Stretching zero-point energy of trifluoroacetaldehyde

Consider the 6 bonds of trifluoroacetaldehyde (SMILES O=CC(F)(F)F), leaving out all other motion: 1 and 2 are C–F (1.342 Å, a = 2.11 Å⁻¹); 3 is C–C (1.541 Å, a = 1.92 Å⁻¹); 4 is C–O (1.195 Å, a = 2.21 Å⁻¹); 5 is C–F (1.326 Å, a = 2.14 Å⁻¹); 6 is C–H (1.118 Å, a = 1.96 Å⁻¹). With Δrᵢ a bond's extension and aᵢ its Morse parameter, let xᵢ = aᵢΔrᵢ ∈ ℝ, pᵢ = −i∂/∂xᵢ and yᵢ = 1 − exp(−xᵢ). Wilson's kinetic matrix and B3LYP/def2-SVP force constants, rounded and without couplings under 0.4%, give symmetric matrices g and f. In cm⁻¹, H = p·gp + y·fy, with

p·gp = 10.2(p₁² + p₂²) + 10.4p₃² + 12p₄² + 10.5p₅² + 69.7p₆² − 3.9p₁p₂ − 3.7(p₁p₃ + p₂p₃) − 4.2(p₁p₅ + p₂p₅) − 6.5p₃p₄ − 4.4p₃p₅ − 4.1p₃p₆ − 6.8p₄p₆,
y·fy = 35900(y₁² + y₂²) + 27000y₃² + 76200y₄² + 37800y₅² + 31400y₆² + 9700y₁y₂ + 3400(y₁y₃ + y₂y₃) + 1200(y₁y₄ + y₂y₄) + 9300(y₁y₅ + y₂y₅) + 700(y₁y₆ + y₂y₆) + 7800y₃y₄ + 2500y₃y₅ + 770y₃y₆ + 1100y₄y₅ + 6200y₄y₆ + 280y₅y₆.

Bound its lowest eigenvalue E. All claims are about this model, not about experiment.

Bounds, including any figure marked "at least", are rounded outwards (lower ones down, upper ones up); within lower bounds, ε and d·η/2 are rounded up, and the bonds' energies down. The percentages below come from the printed numbers.

Uncoupled, each bond would be a Morse oscillator with energy √(gᵢᵢfᵢᵢ) − gᵢᵢ/4, in all 2·602.578 + 527.306 + 953.243 + 627.375 + 1461.960 = 4775.040. Since |2gᵢⱼpᵢpⱼ| ≤ ε(gᵢᵢpᵢ² + gⱼⱼpⱼ²) for ε = |gᵢⱼ|/√(gᵢᵢgⱼⱼ), and likewise for f, paying for the cross terms leaves the shares (0.425, 0.425, 0.061, 0.591, 0.383, 0.805) of the gᵢᵢ and (0.659, 0.659, 0.75, 0.815, 0.69, 0.895) of the fᵢᵢ. So E ≥ 2·319.16 + 113.18 + 661.87 + 322.85 + 1241.68 = 2977.9, and with one quantum in bond 3 the next level is at least 3203.32.

Completing a square with any vector field F(x) gives p·gp ≥ div F − F·g⁻¹F. Take F = N(y − η) for a matrix N with diagonal d, so that div F = Σdᵢ(1 − yᵢ), and put η = f⁻¹d/2. What remains is a quadratic form, and

E ≥ tr N − d·η/2 whenever f − Nᵀg⁻¹N ⪰ 0.

For N = diag(436.4, 436.4, 251.3, 769.1, 433.5, 1381.3) that matrix has the pivots 12800, 12300, 17000, 16200, 8440, 12.9, and E ≥ 3708 − 19.62. The choice N = √(gf) makes the matrix vanish. Its trace is half the sum of the harmonic frequencies 796.7, 1189.4, 1228.4, 1287.1, 1901.4, 2953.9, which before their rounding is at least 4678.45. It has d = (581.75, 581.75, 492.82, 941.23, 605.85, 1475.05) and η = (0.00587, 0.00587, 0.00709, 0.00475, 0.00618, 0.0228), whose unrounded values give d·η/2 ≤ 26.07.

From above, take the product of exp(−bᵢ(1 − mᵢ)xᵢ + bᵢyᵢ), with b = (59.33, 59.33, 50.95, 79.69, 60, 21.23) and means ⟨y⟩ = m = (0.0061, 0.0061, 0.00773, 0.00481, 0.00642, 0.0228). Its energy is 2376.18 (kinetic) + 2375.76 (variances) + 26.91 (m·fm). Ritz's method multiplies it by polynomials in y. Each distance below is to the best opposite bound, 4652.38 or 4652.86, relative to the anharmonic correction 26.07.

method | bound | distance | time
N diagonal | ≥ 3688.38 | 3700% | 40 ms
N on bonds that meet (24 entries) | ≥ 4643.6 | 36% | 40 ms
N full (36 entries) | ≥ 4652.38 | 1.8% | 20 ms
degree 0 (1 function) | ≤ 4778.9 | 485% | 50 ms
degree 2 (28 functions) | ≤ 4666.1 | 53% | 50 ms
degree 4 (210 functions) | ≤ 4654.5 | 8.1% | 70 ms
degree 6 (924 functions) | ≤ 4653.04 | 2.5% | 80 ms
degree 8 (3003 functions) | ≤ 4652.86 | 1.8% | 200 ms

Temple's inequality cannot start, since 3203.32 is 1450 below the trial energy. So 4652.38 ≤ E ≤ 4652.86 for trifluoroacetaldehyde, and the uncoupled value is too high by at least 120.

Forcing some entries of N to zero, and maximizing its trace again, shows what the 5 kinds of pair with the largest |NᵢⱼNⱼᵢ| are worth; the loss is the fall in the lower bound. Couplings are relative to the geometric mean of the diagonal, and the correlation of the y's is the Ritz state's.

pairs | bonds | in g | in f | correlation | loss
(3,4) | C–C, C–O | −0.291 | 0.086 | −0.185 | 140
(3,5) | C–C, C–F | −0.211 | 0.039 | −0.130 | 120
(1,3) (2,3) | C–F, C–C | −0.180 | 0.055 | −0.122 | 130
(1,5) (2,5) | C–F, C–F | −0.203 | 0.126 | −0.162 | 100
(1,2) | C–F, C–F | −0.191 | 0.135 | −0.160 | 54

For other masses, recalculate the full N, and the Ritz value at degree 8 with b and m adapted to the new g. A deuteron on bond 6 makes g₆₆ = 37.6 and 4261.92 ≤ E ≤ 4262.42.

Gaps and ratios use the printed bounds unless stated. Intermediate decimals and uncertified values are each rounded from full precision. The final lower bound is that of the full N, kept to eight decimals.